The vertical singlet–triplet gap of 1,3,4-oxadiazole, by partitioning

1,3,4-Oxadiazole, C₂H₂N₂O, is the planar ring O–CH–N–N–CH, numbered 1 to 5 in that order. The ring atoms lie on a circle in the yz plane, with z pointing from its centre to O1 and numbers increasing from +z towards +y, and outside bonds are radial. Its bonds, and their symmetric copies, are O1–C2 = 1.34, C2–N3 = 1.30, N3–N4 = 1.38 and C–H = 1.09 Å. Ĥ is the Coulomb Hamiltonian of 6 π electrons (30 more are frozen) in 5 orbitals: π₁² π₂² π₃² of Hartree–Fock (RHF) in cc-pVDZ, and the 2 virtual π combinations closest to the STO-3G space. Its rounded integrals define a finite-basis problem, not the continuum one. Energies are in mEh, with totals counted from E(RHF) = −260.625 Eh. The Fock levels are π₁ −695 (54% on O1), π₂ −484 (33% each on N3 and N4), π₃ −391 (31% each on C2 and C5), π₄ 220 (33% each on C2 and C5) and π₅ 281 (31% each on N3 and N4). Percentages are uncertified weights of orbitals on atoms and, below, of vectors in excitations i → a of the RHF determinant (only the largest are listed). The active orbitals are then relaxed to minimize the mean energy of the two states below (CASSCF), and keep their names.

Bound G = E(triplet) − E(singlet) between the lowest states of each spin in these orbitals (labels in C₂v), from growing sets of perturbatively selected configurations. Bounds are rounded outwards. Widths are taken from the printed bounds; other table entries, intermediate steps and diagnostics use unrounded values.

As an exception, the bounds on G come from the printed bounds on the two energies. The Ritz bound U is rounded up.

Each set starts from the heaviest configuration in its spin's lowest state, as found by an untimed diagonalization. The kept configurations give a Ritz bound U, with residual r. Replacing Ĥ's block among the others by anything smaller gives a lower bound, as a small Schur complement. Two choices are a flat floor q, and a scaled diagonal U + κ(D − U), with D each configuration's mean energy. The best q and κ are found from that whole block, and proved by Cholesky factorizations. For small r, the scaled bound is usually about U − e₂/κ, where e₂ = Σr²/(D − U) is the second-order correction.

The singlet (28 ¹A₁ states) starts from RHF's occupations. Its largest second-order terms are 14.9 (π₂ π₃ → π₄ π₅), 11.2 (π₃² → π₅²) and 9.79 (π₃² → π₄²). With a residual norm of 218.02 and q = 238, the flat bound is 120.24 − √(117.76² + 218.02²) ≈ −127.6.
kept | ms | U | ‖r‖ | q | flat bound | e₂ | κ | scaled bound | state that limits κ
1 | 1 | 2.5 | 218 | 238 | −127.6 | 57.6 | 0.38 | −108.5 | 23% π₂ → π₄
3 | 0.9 | −11.9 | 199 | 280 | −121.4 | 47.5 | 0.47 | −101.5 | 23% π₃ → π₅
4 | 0.9 | −25.1 | 174 | 308 | −102.8 | 31.3 | 0.55 | −79.0 | 32% π₂ → π₄
6 | 0.9 | −39.5 | 136 | 344 | −83.8 | 16.7 | 0.62 | −65.6 | 36% π₂ → π₄
9 | 0.9 | −49.9 | 98.8 | 351 | −76.1 | 7.48 | 0.64 | −62.4 | 43% π₂ → π₄
13 | 0.9 | −56.5 | 47.8 | 423 | −62.0 | 1.49 | 0.72 | −58.8 | 34% π₁ → π₄
With 9 kept, the scaled bound is 4.2 under the uncertified −58.189, and the flat one 18. Plain U − e₂ is no bound: with 1 kept it gives −55.1, above that −58.189.

The triplet (24 ³B₂ states) starts from π₃ → π₄. Its largest second-order terms are 27.6 (π₂ → π₅), 11.1 (π₁ → π₅) and 6.43 (π₂² → π₄ π₅). With a residual norm of 182.31 and q = 262, the flat bound is 229.35 − √(32.65² + 182.31²) ≈ 44.1.
kept | ms | U | ‖r‖ | q | flat bound | e₂ | κ | scaled bound | state that limits κ
1 | 1 | 196.7 | 182 | 262 | 44.1 | 75.7 | 0.23 | 66.4 | 54% π₂ → π₅
2 | 0.8 | 172.9 | 181 | 382 | 67.3 | 49.4 | 0.44 | 87.1 | 30% π₃² → π₄ π₅
3 | 0.8 | 157.0 | 159 | 399 | 78.1 | 30.5 | 0.49 | 102.4 | 30% π₃² → π₄ π₅
5 | 0.8 | 136.6 | 103 | 414 | 99.2 | 11.4 | 0.54 | 114.2 | 32% π₃² → π₄ π₅
8 | 0.8 | 132.3 | 79.4 | 416 | 107.8 | 7.85 | 0.55 | 116.4 | 31% π₃² → π₄ π₅
11 | 0.9 | 126.7 | 59.0 | 518 | 115.6 | 3.96 | 0.68 | 119.2 | 29% π₂ π₃ → π₅²
With 8 kept, the scaled bound is 5.0 under the uncertified 121.370, and the flat one 14. Plain U − e₂ is no bound: with 2 kept it gives 123.5, above that 121.370. Ignoring the signs outside the kept 8, as Gershgorin's discs do, would cut κ from 0.55 to 0.34.

Factorizations show that no other symmetry of either spin in this space falls below its bound. Row by row, with the better lower bound, G lies in [63.9, 305.2], [99.0, 274.4], [127.5, 236.0], [153.7, 202.2], [166.3, 194.7] and [175.7, 185.5]. The last is [4.78, 5.05] eV, with a width of 5.5% of the uncertified |G| = 179.6 mEh. In this space the singlet is lower, as row 1 is the first to show.